Gap of an XYZ ferromagnet at its factorizing field on the pyrochlore lattice

Spins ½ sit on the pyrochlore lattice (each site has 6 neighbours). H sums a term h over the bonds: P + 2Q, where P projects on 3|↑↑⟩ − 4|↓↓⟩ and Q on the singlet. Bound the least nonzero level Δ in the limit of large tori.

All bounds are rounded outwards (lower ones down, upper ones up). The percentage width comes from the printed bounds.

In Pauli matrices, h = 3/4 − (37/50)XX′ − (13/50)YY′ − (1/4)ZZ′ − (7/100)(Z + Z′). The two uniform products of |↑⟩ ± (√3/2)|↓⟩ have zero energy, and overlap by 1/7 per site.

Upper bounds. Call one ground state's spin 0 and the orthogonal spin 1. Then h gives 01 the energy 37/25 and 11 the energy 1/25, with amplitude −13/25 for 01 ↔ 10 and −2√3/25 for 01 ↔ 11. Waves of a few flips become orthogonal to both ground states on large tori. One flip spread evenly over all sites costs 6 × 24/25 = 144/25. The normalized uniform waves of one flip and two on bonds have the matrix [[144/25,−12/25], [−12/25,319/25]], whose lowest level gives Δ ≤ 5.728. Bloch waves of all configurations within 1, 2 moves of one flip (16, 96 per cell, 0.06 s) give 5.728, 5.726, and 99.5% of the best one's weight is on single flips. Allowing up to 4 moves gains nothing in the first 4 digits.

Lower bounds come from H² ≥ γH. In H², products of disjoint bonds are ≥ 0, and adjacent ones obey {h,h′} ≥ −c(h + h′), with c set by the worse parity sector of three spins:
on ↓↑↑, ↑↓↑, ↑↑↓, ↓↓↓: h + h′ = [[34,−25,0,−12], [−25,50,−25,0], [0,−25,34,−12], [−12,0,−12,32]]/25, {h,h′} = [[450,−850,769,−492], [−850,1250,−850,600], [769,−850,450,−492], [−492,600,−492,512]]/625, c = 319/850
Also h ≤ h² ≤ 2h. So each bond is left with γ = 1 − 10 × 319/850 ≈ −2.8, which proves nothing.

Knabe's argument squares the star of bonds at each site, which counts each adjacent pair once and each h² twice. The star of 6 has gap ≥ 1.257. Then each bond is left with γ = 1.257 + 1.257 − 2, and Δ ≥ 0.514.
The triangles of bonds have gap 43/25. Square each instead, correct the count of h², and pay c for the adjacent pairs left over. Then each bond is left with γ = 2 × 1.72 − 2 − 6 × 319/850 ≈ −0.81, which proves nothing.

A semidefinite program instead splits H² − γH, sharing out its nearby products and each P and Q among clusters so that every cluster's operator is ≥ 0:
clusters added | shapes so far | unknown weights | Δ ≥ | seconds
three connected sites | 2 | 4 | 2.05 | 0.02
a site with its neighbours and all their mutual bonds | 3 | 15 | 3.50 | 0.2
loops of 3 and 6 sites | 4 | 20 | 4.18 | 0.2
all connected sets of 4 | 8 | 46 | 4.24 | 0.3
all connected sets of 5 | 18 | 164 | 5.42 | 0.7
two loops with a common bond, up to 7 sites | 19 | 190 | 5.666 | 1
Without the products of disjoint bonds, the last row would give 3.14.

So 5.666 ≤ Δ ≤ 5.726, a width of 1.0% of the upper bound.